Choosing moments to bound the energy of the pentadienyl anion in the Pariser–Parr–Pople model

The neutral parent is C₅H₇, with the SMILES [CH2]C=CC=C. Its five carbons, numbered in that order, have one π orbital each, and the four bonds are 1–2–3–4–5. The Hamiltonian is H = −t Σ hᵢⱼ + U Σ nᵢ↑nᵢ↓ + Σ Vᵢⱼ(nᵢ − 1)(nⱼ − 1), where hᵢⱼ = Σσ (c†ᵢσ cⱼσ + h.c.) hops along a bond. Here t = 2.4 eV and U = 8 eV. The geometry is idealized as flat, with bonds of 1.4 Å and 120° angles; 1–2–3–4 and 2–3–4–5 are trans. The last sum has each pair of atoms once. At r Å apart, Vᵢⱼ is the screened form U/(2√(1 + 0.6117r²)) rounded to 0.01 eV, which at the shortest distances gives 2.70 eV at 1.40 Å, 1.87 eV at 2.42 Å and 1.31 eV at 3.70 Å.

E₀ is the lowest energy of this finite lattice model with six π electrons. Which of nine families of constraints raise a lower bound on it most cheaply?

Bounds are rounded outwards (lower ones down, upper ones up). Unless stated otherwise, gaps and percentages come from the printed numbers.

The Hückel levels are ±4.157, ±2.400 and 0 eV, so six free electrons close a shell below a gap of 2.400 eV, at a total of −13.11 eV. With the interaction, the best determinant found, which breaks spin symmetry with |n↑ − n↓| up to 0.41, gives E₀ ≤ −0.8867 eV, and a numerical eigenvector of spin 0 over 100 determinants gives E₀ ≤ −1.8567 eV. Their difference, 0.9700 eV, serves as the correlation energy.

A ground state makes the matrix ⟨A†B⟩ positive semidefinite for A, B in any list of operators, and has ⟨A†(Σnᵢ − 6)⟩ = 0, so the least ⟨H⟩ under these conditions is a lower bound. The first list has 1, cᵢσ, nᵢ, nᵢ↑nᵢ↓, cᵢ↑cᵢ↓, the spins Sᵢ and their adjoints. Averaging over spin rotations and the symmetry (1↔5, 2↔4) leaves 46 unknown moments, and the bound is −5.3187 eV. No state has the optimal moments found. They make atom 2 empty, single and double with probabilities p₀ = 0.000, p₁ = 0.913 and p₂ = 0.087, for which Cauchy–Schwarz limits √(⟨h₁₂⟩² + ⟨h₂₃⟩²) to √(8p₁)(√p₀ + √p₂) = 0.80, yet they have √(1.550² + 1.172²) = 1.94.

At atom 2 the equations of motion are
  [c₂↑, H] = −2.4c₁↑ − 2.4c₃↑ + 8n₂↓c₂↑ + φc₂↑,
  [n₂↓c₂↑, H] = 8n₂↓c₂↑ + φn₂↓c₂↑ − 2.4(n₂↓c₁↑ − S⁻₂c₁↓ + c†₁↓c₂↑c₂↓) − 2.4(n₂↓c₃↑ − S⁻₂c₃↓ + c†₃↓c₂↑c₂↓),
where φ = 2.7(n₁ − 1) + 2.7(n₃ − 1) + 1.87(n₄ − 1) + 1.31(n₅ − 1) is the potential of the other atoms.
They suggest some of these nine candidates, each taken together with adjoints, spin-rotated images and i ↔ j:
- Hubbard operators: nᵢ↓cᵢ↑ on the 5 atoms
- bond hops: c†ᵢσ cⱼσ′ on the 4 bonds
- spin-dressed electrons: Sᶻᵢcⱼ↑ + S⁻ᵢcⱼ↓ on the 4 bonds
- pair-dressed holes: c†ⱼ↓cᵢ↑cᵢ↓ on the 4 bonds
- assisted hops: Σσ (nᵢ,−σ − ½)c†ᵢσ cⱼσ on the 4 bonds
- spin-dressed Hubbard operators: Sᶻᵢ(nⱼ↓ − ½)cⱼ↑ + S⁻ᵢ(nⱼ↑ − ½)cⱼ↓ on the 4 bonds
- distant spin dressings: Sᶻᵢcₖ↑ + S⁻ᵢcₖ↓ on the 3 pairs i, k two bonds apart
- distant hops: c†ᵢσ cₖσ′ on the 3 pairs i, k two bonds apart
- three-site density matrices: ρ ⪰ 0 on the 3 connected triples

Each round tries every candidate left. The table gives the share of the remaining gap that it closes, and in brackets the moments that it adds. Of those that close at least 2% and a third of the round's largest share, the best per added moment is kept. A row ends when its family is kept. We stop after six rounds. Figures for sets whose bounds aren't printed use unrounded values.

candidate | round 1 | round 2 | round 3 | round 4 | round 5 | round 6
Hubbard operators | 76% (16)
bond hops | 85% (36) | 52% (32)
spin-dressed electrons | 0% (31) | 40% (37) | 51% (32)
pair-dressed holes | 59% (28) | 13% (36) | 14% (32) | 38% (45) | 5% (31) | 13% (31)
assisted hops | 47% (63) | 23% (55) | 58% (68) | 44% (63) | 42% (38)
spin-dressed Hubbard operators | 0% (37) | 17% (37) | 8% (37) | 19% (43) | 7% (31) | 16% (31)
distant spin dressings | 0% (21) | 26% (25) | 28% (20) | 23% (30) | 14% (27) | 38% (27)
distant hops | 1% (25) | 3% (22) | 30% (29) | 22% (23) | 5% (20) | 9% (30)
three-site density matrices | 93% (121) | 87% (110) | 82% (95) | 87% (82)

round | added | moments | largest block | seconds for the kept set | E₀ ≥ | gap/correlation energy
1 | Hubbard operators | 62 | 6 | 0.02 | −2.6795 | 85%
2 | bond hops | 94 | 10 | 0.03 | −2.2513 | 41%
3 | spin-dressed electrons | 126 | 10 | 0.04 | −2.0491 | 20%
4 | three-site density matrices | 208 | 10 | 0.1 | −1.8817 | 2.6%
5 | assisted hops | 246 | 18 | 0.1 | −1.8712 | 1.5%
6 | distant spin dressings | 273 | 18 | 0.1 | −1.8657 | 0.93%

The spin-dressed electrons work together with the Hubbard operators: they raise the bound by under 0.001 eV in round 1, but by 0.328 eV in round 2. Once the Hubbard operators are in, the gain from three-site density matrices falls from 3.235 eV to 0.713 eV. Leaving one family out of the final set multiplies its gap by 2.4 (Hubbard operators), 4.2 (bond hops), 4.6 (spin-dressed electrons), 9.1 (three-site density matrices), 2.4 (assisted hops) and 1.61 (distant spin dressings).

Here are some uncertified moments of the optima found, beside the symmetry-averaged trial state's. Some spin correlations are left out.

moment | round 1 | round 2 | round 6 | trial state
⟨n₁⟩ | 1.248 | 1.258 | 1.259 | 1.259
⟨n₂⟩ | 1.173 | 1.123 | 1.090 | 1.089
⟨n₃⟩ | 1.157 | 1.238 | 1.302 | 1.304
⟨n₁↑n₁↓⟩ | 0.280 | 0.298 | 0.312 | 0.311
⟨n₂↑n₂↓⟩ | 0.278 | 0.236 | 0.235 | 0.235
⟨n₃↑n₃↓⟩ | 0.223 | 0.302 | 0.377 | 0.379
⟨h₁₂⟩ | 1.391 | 1.403 | 1.447 | 1.451
⟨h₂₃⟩ | 1.109 | 1.101 | 1.101 | 1.098
⟨S₁·S₂⟩ | – | – | −0.322 | −0.324
⟨S₂·S₃⟩ | – | – | −0.153 | −0.150

The mean occupations per one-electron orbital, each rounded on its own, are:

level | round 1 | round 2 | round 6 | trial state
−4.157 | 1.995 | 1.941 | 1.960 | 1.962
−2.400 | 1.969 | 1.994 | 1.942 | 1.939
0.000 | 1.666 | 1.764 | 1.905 | 1.909
2.400 | 0.296 | 0.236 | 0.129 | 0.127
4.157 | 0.073 | 0.064 | 0.064 | 0.064

With the multipliers checked in interval arithmetic, the families kept give −1.8657 ≤ E₀ ≤ −1.8567 eV. For the plain Hubbard model on the same graph, in units of t, here is the bracket with the first list and Hubbard operators, and the share of it that one more family closes.

model | Hubbard, U = 1t | Hubbard, U = 2t | Hubbard, U = 4t
E₀ ≤ | −3.728 | −2.166 | 0.577
E₀ ≥ | −3.774 | −2.326 | 0.129
bond hops | 24% | 26% | 31%
spin-dressed electrons | 68% | 71% | 75%
pair-dressed holes | 25% | 25% | 24%
assisted hops | 0.2% | 11% | 39%
spin-dressed Hubbard operators | 24% | 27% | 34%
distant spin dressings | 48% | 46% | 41%
distant hops | 0% | 0% | 0%
three-site density matrices | 80% | 87% | 90%